Consistent marginals for the spin-3/2 XYZ J₁–J₂ chain

Each site n ∈ ℤ has a spin Sₙ of length 3/2 (ħ = 1), and

H = Σₙ [−SˣₙSˣₙ₊₁ − 0.75 SʸₙSʸₙ₊₁ − 2 SᶻₙSᶻₙ₊₁ + SˣₙSˣₙ₊₂ + 0.75 SʸₙSʸₙ₊₂ + 2 SᶻₙSᶻₙ₊₂].

Bound the ground-state energy per site, e, by requiring a cluster's density matrix to look translation invariant.

Gaps and percentages come from the printed, rounded numbers, unless stated otherwise.

On S₁S₂S₃, sharing each term equally among its copies gives

K = −(1/2) (Sˣ₁Sˣ₂ + Sˣ₂Sˣ₃) − (3/8) (Sʸ₁Sʸ₂ + Sʸ₂Sʸ₃) − Sᶻ₁Sᶻ₂ − Sᶻ₂Sᶻ₃ + Sˣ₁Sˣ₃ + (3/4) Sʸ₁Sʸ₃ + 2 Sᶻ₁Sᶻ₃,

whose translates add up to H. The sectors of K begin at −5.17474 for even parity of the number of steps down from all spins up and −5.17474 for odd. So e ≥ −5.1748 (bounds are verified and rounded outwards). Averaged over translations, the true state has the same reduced density matrix (marginal) on S₁S₂ and S₂S₃, and minimizing ⟨K⟩ under that condition raises the bound to −5.1339. To see what matters, each row below requires one more operator to have the same mean on all its copies in the cluster. Each was picked for its gain and simplicity, from up to 13 tried at that step. Any last rows that gained almost nothing are left out.

operator | copies' means in the previous optimal density matrix | e ≥ | part of the full gain so far | lost if only this row is dropped (from unrounded values)
(Sᶻₙ)²(Sˣₙ₊₁)² | 4.32, 0.52 | −5.1507 | 59% | under 0.1%
(Sᶻₙ)² | 1.93, 2.16, 1.93 | −5.1504 | 60% | 4%
(Sˣₙ)²(Sᶻₙ₊₁)² | 1.880, 1.882 | −5.1504 | 60% | under 0.1%
Sᶻₙ(Sᶻₙ₊₁)³ | 0.005, 0.010 | −5.1504 | 60% | 6%
(Sᶻₙ)³Sᶻₙ₊₁ | 0.013, 0.002 | −5.1480 | 66% | 6%

The multipliers of these conditions add terms that cancel between translates. Rounded, they give the certificate

K′ = −0.5 Sˣ₁Sˣ₂ − 0.5 Sˣ₂Sˣ₃ − 0.375 Sʸ₁Sʸ₂ − 0.375 Sʸ₂Sʸ₃ − Sᶻ₁Sᶻ₂ − Sᶻ₂Sᶻ₃ + Sˣ₁Sˣ₃ + 0.75 Sʸ₁Sʸ₃ + 2 Sᶻ₁Sᶻ₃ + 0.003 (Sᶻ₁)²(Sˣ₂)² − 0.003 (Sᶻ₂)²(Sˣ₃)² + 0.003 (Sᶻ₁)² − 0.006 (Sᶻ₂)² + 0.003 (Sᶻ₃)² − 0.003 (Sˣ₁)²(Sᶻ₂)² + 0.003 (Sˣ₂)²(Sᶻ₃)² − 0.453 Sᶻ₁(Sᶻ₂)³ + 0.453 Sᶻ₂(Sᶻ₃)³ + 0.453 (Sᶻ₁)³Sᶻ₂ − 0.453 (Sᶻ₂)³Sᶻ₃.

The sectors of K′ begin at −5.15251 for even parity and −5.15251 for odd. So e ≥ −5.1526. The last row's −5.1480 uses the multipliers before rounding, and the full −5.1339 uses all the conditions, in separate certificates.

Matrix-product states of bond dimension χ give e ≤ −4.635 (χ = 2), −4.717 (χ = 4) and −4.721 (χ = 8 to 32). The best product state found has −4.500, so the correlation energy is about 0.221. The table's three lower bounds impose no condition, equal means for the terms of H, and equal marginals. The gap from the third to −4.721 is given relative to the correlation energy.

cluster | states | no condition | terms of H | marginals | gap | time
S₁S₂S₃ | 64 | −5.1748 | −5.1748 | −5.1339 | 187% | 0.06 s
S₁…S₄ | 256 | −6.323 | −5.132 | −5.111 | 176% | 1 s

Hence −5.111 ≤ e ≤ −4.721. The lower bound comes from the marginals on S₁…S₄, by a separate certificate that is not printed. On S₁…S₄, operators outside H close 5% of the gap left at −5.132.

uncertified mean (a selection) | optimum on 3 spins | on 4 | trial state
SˣₙSˣₙ₊₁ | 0.043 | 0.005 | 0.059
SʸₙSʸₙ₊₁ | 0.020 | 0.003 | 0.038
SᶻₙSᶻₙ₊₁ | 0.002 | −0.0002 | −0.003
SˣₙSˣₙ₊₂ | −0.735 | −0.762 | −0.209
SʸₙSʸₙ₊₂ | −0.684 | −0.713 | −0.199
SᶻₙSᶻₙ₊₂ | −1.912 | −1.903 | −2.141
(Sᶻₙ)²(Sˣₙ₊₁)² | 1.843 | 1.831 | 1.742
(Sᶻₙ)² | 1.919 | 1.905 | 2.166

The optimum has entropy 1.67 bits on S₁S₂S₃ but 3.28 on S₁S₂, a drop that no translation-invariant state can have. On S₁…S₄ the drop is 1.7 bits.

With coefficient g on O = SᶻₙSᶻₙ₊₂, equal marginals within S₁S₂S₃ and freshly optimized trial states with χ ≤ 16 give:

g | e ≥ | e ≤ | product state | gap | ⟨O⟩ at the optimum | in the trial state
0.5 | −3.3941 | −3.3834 | −3.3750 | 127% | 2.192 | 2.241
1 | −3.699 | −3.125 | −2.907 | 263% | −0.978 | −0.975
2 | −5.1339 | −4.721 | −4.500 | 187% | −1.912 | −2.141
3 | −7.157 | −6.899 | −6.750 | 173% | −2.099 | −2.202
4 | −9.296 | −9.113 | −9.000 | 162% | −2.168 | −2.223